Thermal magnetization of the spin-½ Heisenberg antiferromagnet in a field on the chain of linked squares at T = 4

The infinite chain of linked squares has sites A, B, C and D in each cell (x). The bonds are A–B, A–C, A–D(−1), B–D, C–D and their translates, where a bare letter means cell 0. Each site has Pauli matrices σ = (X, Y, Z), and H is the sum of σᵢ·σⱼ over bonds and −2 Zᵢ over sites. Bound ⟨Z₁⟩, where spin 1 is on A, in any equilibrium state at temperature T = 4 that has all of H's symmetries.

Bounds are rounded outwards (lower ones down, upper ones up), unless marked "about". Gaps come from the printed numbers.

In equilibrium no local operator a can lower the free energy, which gives the energy–entropy balance ⟨a†[H,a]⟩/T ≥ ⟨a†a⟩ ln(⟨a†a⟩/⟨aa†⟩). The right side is convex, and so at least its tangent (1 + t)⟨a†a⟩ − c⟨aa†⟩ whenever c ≥ eᵗ.

Number the nearby sites 2 = B, 3 = C, 4 = D(−1), 5 = D. Then [H, X₁] = −2iZ₁Y₂ + 2iY₁Z₂ − 2iZ₁Y₃ + 2iY₁Z₃ − 2iZ₁Y₄ + 2iY₁Z₄ − 4iY₁ and [H, Z₁] = −2iY₁X₂ + 2iX₁Y₂ − 2iY₁X₃ + 2iX₁Y₃ − 2iY₁X₄ + 2iX₁Y₄, and so on. Symmetry, with complex conjugation, reduces the averages needed below to m₁ = ⟨Z₁⟩, m₂ = ⟨Z₂⟩, m₃ = ⟨X₁X₂⟩, m₄ = ⟨Z₁Z₂⟩, m₅ = ⟨X₁X₄⟩, m₆ = ⟨Z₁Z₄⟩ and m₇ = ⟨Z₂Z₄⟩. Each inequality is scaled to whole numbers.

For a lower bound:
a = X₁ + iY₁ has ⟨a†a⟩ = 2 − 2m₁, ⟨aa†⟩ = 2 + 2m₁ and ⟨a†[H,a]⟩ = −8 + 12m₁ + 8m₂ − 8m₃ − 8m₄ − 4m₅ − 4m₆, and with t = 1, c = 11/4 gives −1 + 25m₁ + 4m₂ − 4m₃ − 4m₄ − 2m₅ − 2m₆ ≥ 0.
The positive operator (1 + Z₂Z₄)(1 + Z₁Z₄) gives 1 + m₄ + m₆ + m₇ ≥ 0.
The positive operator (1 + Z₄)(1 − Z₂) gives 1 + m₁ − m₂ − m₇ ≥ 0.
Added with weights 1, 2, 2, these make 3 + 27m₁ + 2m₂ − 4m₃ − 2m₄ − 2m₅ ≥ 0. As no m exceeds 1 in size, m₁ ≥ −13/27, about −0.481.

For an upper bound:
a = X₂ + iY₂ has ⟨a†a⟩ = 2 − 2m₂, ⟨aa†⟩ = 2 + 2m₂ and ⟨a†[H,a]⟩ = −8 + 8m₁ + 8m₂ − 8m₃ − 8m₄, and with t = 1/2, c = 5/3 gives −5 + 6m₁ + 25m₂ − 6m₃ − 6m₄ ≥ 0.
a = X₁ − iY₁ has ⟨a†a⟩ = 2 + 2m₁, ⟨aa†⟩ = 2 − 2m₁ and ⟨a†[H,a]⟩ = 8 + 4m₁ − 8m₂ − 8m₃ − 8m₄ − 4m₅ − 4m₆, and with t = 2, c = 15/2 gives 11 − 20m₁ − 2m₂ − 2m₃ − 2m₄ − m₅ − m₆ ≥ 0.
The positive operator (1 − Z₃)(1 − Z₁) gives 1 − m₁ − m₂ + m₄ ≥ 0.
The positive operator (1 − Z₄)(1 − Z₁) gives 1 − 2m₁ + m₆ ≥ 0.
Added with weights 1, 5, 15, 5, these make 70 − 119m₁ − 16m₃ − m₄ − 5m₅ ≥ 0. As no m exceeds 1 in size, m₁ ≤ 92/119, about 0.773.

Imposing this for every a on k connected sites, at 12 equally spaced t up to ±2.2, with stationarity and positive density matrices on k + 1 sites, is a semidefinite program. Gaps are relative to a 14-site cluster's uncertified 0.20.
k | shapes of k sites | unknown averages | m₁ ≥ | m₁ ≤ | gap | time
1 | 2 | 6 | −0.393 | 0.681 | 537% | 0.09 s
2 | 2 | 22 | −0.113 | 0.506 | 310% | 0.2 s
3 | 3 | 91 | 0.020 | 0.374 | 177% | 5 s

At k = 3, the range is [−1.000, 1.000] without the balance inequalities, [−0.153, 0.537] with only the negative t, [0.013, 0.383] with only the positive t, and [0.012, 0.390] with four t up to ±1.8. Leaving out stationarity gives [−0.002, 0.395]. At other temperatures, with the t spaced to suit, it is [0.087, 0.117] at T = 16, [0.105, 0.219] at T = 8, [−0.135, 0.483] at T = 2 and [−0.191, 0.481] at T = 1.